The order of the low levels of two electrons on five charges 1/2 (centred square, R = 3 bohr)

Two electrons move in the continuum around fixed point charges: X(2), X(3), X(4) and X(5) go round a square, at a distance R from X(1) at its centre, where R = 3. In atomic units Ĥ = h₁ + h₂ + 1/r₁₂, with h = −∇²/2 − (1/2)/r_X(1) − (1/2)/r_X(2) − (1/2)/r_X(3) − (1/2)/r_X(4) − (1/2)/r_X(5). Energies omit the Coulomb energy among the centres, 4·(1/4)/3 + 4·(1/4)/4.243 + 2·(1/4)/6 ≈ 0.652. The point group is D4h, with X(1) at (0, 0, 0) and X(2) at (3.00, 0, 0) and the others placed by symmetry. Levels are numbered 1¹A₁g, 2¹A₁g, … in each sector. How much of their order can be proved?

Bounds are rounded outwards (lower ones down, upper ones up). Gaps come from the printed numbers.

The states of h below −0.155 are counted by the eigenvalues above 1 of its Birman–Schwinger kernel. Expanding that in 1425 Sturmians, with a bound on the rest, shows that eigenvalue number 29 is at most 0.969, so there are only 28: 5×a₁g + 5×eu + 3×a₂u + 2×b₁g + 2×b₂g + 2×eg + b₂u + b₁u. Gaussian orbitals |i⟩ approximate those, and 2×a₁g + 2×eu + b₁g + b₂g + eg more allow for correlation. Bounds on their residuals prove h ≥ Σ eᵢ|i⟩⟨i| − 0.155(1 − P), where P projects on all 38. These are the main ones used below, with their radius about the centre of charge, their mean inverse distance from each kind of centre (which shows where they sit) and their e:

orbital | √⟨r²⟩ | ⟨1/r_X(1)⟩ | ⟨1/r_X(2)⟩ | e
1a₁g | 2.46 | 0.62 | 0.34 | −0.7672
1eu | 3.54 | 0.34 | 0.34 | −0.5569
1a₂u | 3.95 | 0.32 | 0.24 | −0.4320
1b₁g | 4.21 | 0.28 | 0.33 | −0.4177
2a₁g | 4.6 | 0.41 | 0.26 | −0.4024

Without repulsion a configuration has its bare energy, the sum of its e. A state with an electron outside P is only known to lie above −0.7672 − 0.155 = −0.9222, a ceiling on every bound from these orbitals. Bazley's projection restores part of the repulsion: by Cauchy–Schwarz, 1/r₁₂ is at least the operator that is (Q r₁₂ Q)⁻¹ on a set Q of configurations and 0 elsewhere, so that replacement lowers every level. Here Q holds all 1444 products, and the true Ĥ in the same space gives upper bounds (23 s). Each gap is relative to the level's distance below the one-electron ion at −0.767.

level | leading configuration (uncertified) | its bare energy | lower | upper | gap
1¹A₁g | (1a₁g)² 85% | −0.7672 − 0.7672 = −1.5344 | −1.205 | −1.197 | 1.9%
1³Eu | 1a₁g 1eu 95% | −0.7672 − 0.5569 = −1.3241 | −1.094 | −1.091 | 0.93%
1¹Eu | 1a₁g 1eu 82% | −0.7672 − 0.5569 = −1.3241 | −1.023 | −1.016 | 2.8%
1¹B₁g | 1a₁g 1b₁g 68% | −0.7672 − 0.4177 = −1.1849 | −0.978 | −0.975 | 1.4%
1³A₂u | 1a₁g 1a₂u 88% | −0.7672 − 0.4320 = −1.1992 | −0.978 | −0.973 | 2.4%
1³A₁g | 1a₁g 2a₁g 84% | −0.7672 − 0.4024 = −1.1696 | −0.965 | −0.962 | 1.5%
1³B₁g | 1a₁g 1b₁g 91% | −0.7672 − 0.4177 = −1.1849 | −0.962 | −0.956 | 3.2%
1¹A₂u | 1a₁g 1a₂u 70% | −0.7672 − 0.4320 = −1.1992 | −0.951 | −0.945 | 3.4%

The same calculation puts every other level at −0.931 or above, so exactly 3·1 + 1·2 + 3·3 + 1·6 = 20 states lie lower, counting each level's spin and spatial degeneracy. The proved order is 1¹A₁g < 1³Eu < 1¹Eu < {1¹B₁g, 1³A₂u} < {1³A₁g, 1³B₁g} < 1¹A₂u, with overlapping enclosures in braces. Repulsion puts 1³A₁g below 1¹A₂u, although 1a₁g 2a₁g starts 0.0296 above 1a₁g 1a₂u.

Separate Temple–Lehmann bounds with correlated Gaussians narrow 1¹A₁g to [−1.19907057, −1.19906573], 1³Eu to [−1.0922590, −1.0922262] and 1¹Eu to [−1.018094, −1.017970].

Where one configuration makes up at least half of both a triplet and a singlet of the same symmetry, the best of these enclosures test Hund's rule. The means are those of the pure configuration in each spin:

configuration | levels | ⟨r₁₂⟩ | ⟨1/r₁₂⟩ | singlet − triplet | lower level
1a₁g 1eu | 1³Eu, 1¹Eu | 4.55, 3.42 | 0.252, 0.377 | [0.0741322, 0.0742890] | triplet
1a₁g 1a₂u | 1³A₂u, 1¹A₂u | 4.63, 4.00 | 0.250, 0.321 | [0.022, 0.033] | triplet
1a₁g 1b₁g | 1³B₁g, 1¹B₁g | 4.61, 4.47 | 0.248, 0.293 | [−0.022, −0.013] | singlet